Matching powers in a factorization for a sech-type well in three-dimensional hyperbolic space

(a) A particle in three-dimensional hyperbolic space of curvature −1 has H = −∇² + V with V = −15 sech²r + (31/4) sech⁴r − (25/4) sech⁶r + (3/4) sech⁸r − (1/4) sech¹⁰r (ħ²/2m = 1), where r is the distance from a fixed point. E₀ is its lowest energy. Choose the factorization so as to cancel as much of V as possible. Does it give E₀ exactly?
(b) As in (a), with V = −21 sech²r + (75/4) sech⁴r − (37/4) sech⁶r + (7/4) sech⁸r − (1/4) sech¹⁰r.
(c) As in (a), with V = −30 sech²r + 39 sech⁴r − (35/2) sech⁶r + (13/4) sech⁸r − (1/4) sech¹⁰r.

Bounds are rounded outwards (lower ones down, upper ones up). Gaps and percentages come from the rounded numbers as printed.

(a) The ground state has no node, so work among radial states. Here ∇²ψ = ψ″ + 2ψ′ coth r, with weight sinh²r. Put y = sech²r ∈ (0, 1], so that y′ = −2y tanh r, tanh²r = 1 − y and V = −15y + 31y²/4 − 25y³/4 + 3y⁴/4 − y⁵/4.

For real W(r), integrating ‖ψ′ + Wψ‖² by parts gives H = A†A + U, with A = d/dr + W and U = V + div W − W², where div W = W′ + 2W coth r. As A†A ≥ 0, E₀ ≥ inf U, and a number lies under U if the difference can be written with no negative term. Take W = (k + by + ay²) tanh r, and cancel the coefficients in U of
  y⁵: a² − 1/4 = 0, take a = 1/2
  y⁴: −a² + 2ab + 3/4 = b + 1/2 = 0, so b = −1/2
  y³: −2ab + 2ak + b² + 5a − 25/4 = k − 3 = 0, so k = 3

With W = (3 − y/2 + y²/2) tanh r,
  div W = 6 + 3y − 5y²/2 + 5y³/2 and W² = 9 − 12y + 25y²/4 − 15y³/4 + 3y⁴/4 − y⁵/4
  U = −3 − y²
  U + 4 = 1 − y² ≥ 0
so E₀ ≥ −4, though not with equality, as U isn't constant.

It pays to cancel less. For W = (25/8) tanh r,
  div W = 25/4 + 25y/8 and W² = 625/64 − 625y/64
  U = −225/64 − 135y/64 + 31y²/4 − 25y³/4 + 3y⁴/4 − y⁵/4
  U + 59/16 = (y − 1/6)²[(1 − y)[(1/4)(y − 5/6)² + 391/72] + 9/112] + (121/3024)(y − 13/22)² ≥ 0
so E₀ ≥ −59/16 = −3.6875.

Upper bound. The mean energy of any trial state is at least E₀. Take ψ = φ = sech³r, so that ψ′/φ = −3 tanh r. Averaging over the normalized φ², ⟨yⁿ⁺¹⟩/⟨yⁿ⟩ = 2(n + 2)/(2n + 7), so ⟨y⟩ = 4/7, ⟨y²⟩ = 8/21, ⟨y³⟩ = 64/231, ⟨y⁴⟩ = 640/3003 and ⟨y⁵⟩ = 512/3003. Then
  kinetic = ⟨9 − 9y⟩ = 9 − 36/7 = 27/7
  potential = ⟨−15y + 31y²/4 − 25y³/4 + 3y⁴/4 − y⁵/4⟩ = −60/7 + 62/21 − 400/231 + 160/1001 − 128/3003 = −21722/3003
and E₀ ≤ 27/7 − 21722/3003 = −10139/3003 < −3.3762.

So −3.6875 ≤ E₀ ≤ −3.3762, a gap of 7.1% of the binding energy (4.38 below the continuum at 1). Numerically (uncertified) E₀ ≈ −3.37751. On the same scale the lower bounds −4.0000 and −3.6875 miss it by 14% and 7.1%, and the upper by 0.030%.

(b) Put y = sech²r ∈ (0, 1], so that y′ = −2y tanh r, tanh²r = 1 − y and V = −21y + 75y²/4 − 37y³/4 + 7y⁴/4 − y⁵/4.

Take W = (k + by + ay²) tanh r, and cancel the coefficients in U of
  y⁵: a² − 1/4 = 0, take a = 1/2
  y⁴: −a² + 2ab + 7/4 = b + 3/2 = 0, so b = −3/2
  y³: −2ab + 2ak + b² + 5a − 37/4 = k − 3 = 0, so k = 3

With W = (3 − 3y/2 + y²/2) tanh r,
  div W = 6 + 3y − 11y²/2 + 5y³/2 and W² = 9 − 18y + 57y²/4 − 27y³/4 + 7y⁴/4 − y⁵/4
  U = −3 − y²
  U + 4 = 1 − y² ≥ 0
so E₀ ≥ −4, though not with equality, as U isn't constant.

It pays to cancel less. For W = (27/10 − y/2) tanh r,
  div W = 27/5 + 27y/10 − 3y²/2 and W² = 729/100 − 999y/100 + 59y²/20 − y³/4
  U = −189/100 − 831y/100 + 143y²/10 − 9y³ + 7y⁴/4 − y⁵/4
  U + 88/25 = (y − 1/2)²[(1 − y)[(1/4)(y − 5/2)² + 37/8] + 3/10] + 13/1600 + 59y/1600 ≥ 0
so E₀ ≥ −88/25 = −3.52.

Upper bound. Take ψ = φ = (sech r)^(11/4), so that ψ′/φ = −(11/4) tanh r. Averaging over the normalized φ², ⟨yⁿ⁺¹⟩/⟨yⁿ⟩ = (4n + 7)/(4n + 13), so ⟨y⟩ = 7/13, ⟨y²⟩ = 77/221, ⟨y³⟩ = 55/221, ⟨y⁴⟩ = 209/1105 and ⟨y⁵⟩ = 4807/32045. Then
  kinetic = ⟨121/16 − 121y/16⟩ = 121/16 − 847/208 = 363/104
  potential = ⟨−21y + 75y²/4 − 37y³/4 + 7y⁴/4 − y⁵/4⟩ = −147/13 + 5775/884 − 2035/884 + 1463/4420 − 4807/128180 = −43475/6409
and E₀ ≤ 363/104 − 43475/6409 < −3.293.

So −3.520 ≤ E₀ ≤ −3.293, a gap of 5.3% of the binding energy (4.32 below the continuum at 1). Numerically (uncertified) E₀ ≈ −3.3181. On the same scale the lower bounds −4.000 and −3.520 miss it by 16% and 4.7%, and the upper by 0.58%.

(c) Put y = sech²r ∈ (0, 1], so that y′ = −2y tanh r, tanh²r = 1 − y and V = −30y + 39y² − 35y³/2 + 13y⁴/4 − y⁵/4.

Take W = (k + by + ay²) tanh r, and cancel the coefficients in U of
  y⁵: a² − 1/4 = 0, take a = 1/2
  y⁴: −a² + 2ab + 13/4 = b + 3 = 0, so b = −3
  y³: −2ab + 2ak + b² + 5a − 35/2 = k − 3 = 0, so k = 3

With W = (3 − 3y + y²/2) tanh r,
  div W = 6 + 3y − 10y² + 5y³/2 and W² = 9 − 27y + 30y² − 15y³ + 13y⁴/4 − y⁵/4
  U = −3 − y²
  U + 4 = 1 − y² ≥ 0
so E₀ ≥ −4, though not with equality, as U isn't constant.

It pays to cancel less. For W = (11/4 − 2y) tanh r,
  div W = 11/2 + 11y/4 − 6y² and W² = 121/16 − 297y/16 + 15y² − 4y³
  U = −33/16 − 139y/16 + 18y² − 27y³/2 + 13y⁴/4 − y⁵/4
  U + 173/50 = (y − 2/5)²[(1 − y)[(1/4)(y − 28/5)² + 19/50] + 119/250] + 307/50000 + 13y/400 ≥ 0
so E₀ ≥ −173/50 = −3.46.

Upper bound. Take ψ = φ = (sech r)^(5/2), so that ψ′/φ = −(5/2) tanh r. Averaging over the normalized φ², ⟨yⁿ⁺¹⟩/⟨yⁿ⟩ = (2n + 3)/(2(n + 3)), so ⟨y⟩ = 1/2, ⟨y²⟩ = 5/16, ⟨y³⟩ = 7/32, ⟨y⁴⟩ = 21/128 and ⟨y⁵⟩ = 33/256. Then
  kinetic = ⟨25/4 − 25y/4⟩ = 25/4 − 25/8 = 25/8
  potential = ⟨−30y + 39y² − 35y³/2 + 13y⁴/4 − y⁵/4⟩ = −15 + 195/16 − 245/64 + 273/512 − 33/1024 = −6287/1024
and E₀ ≤ 25/8 − 6287/1024 = −3087/1024 < −3.01.

So −3.46 ≤ E₀ ≤ −3.01, a gap of 11% of the zero-point energy (4.11). Numerically (uncertified) E₀ ≈ −3.236. On the same scale the lower bounds −4.00 and −3.46 miss it by 19% and 5.5%, and the upper by 5.5%.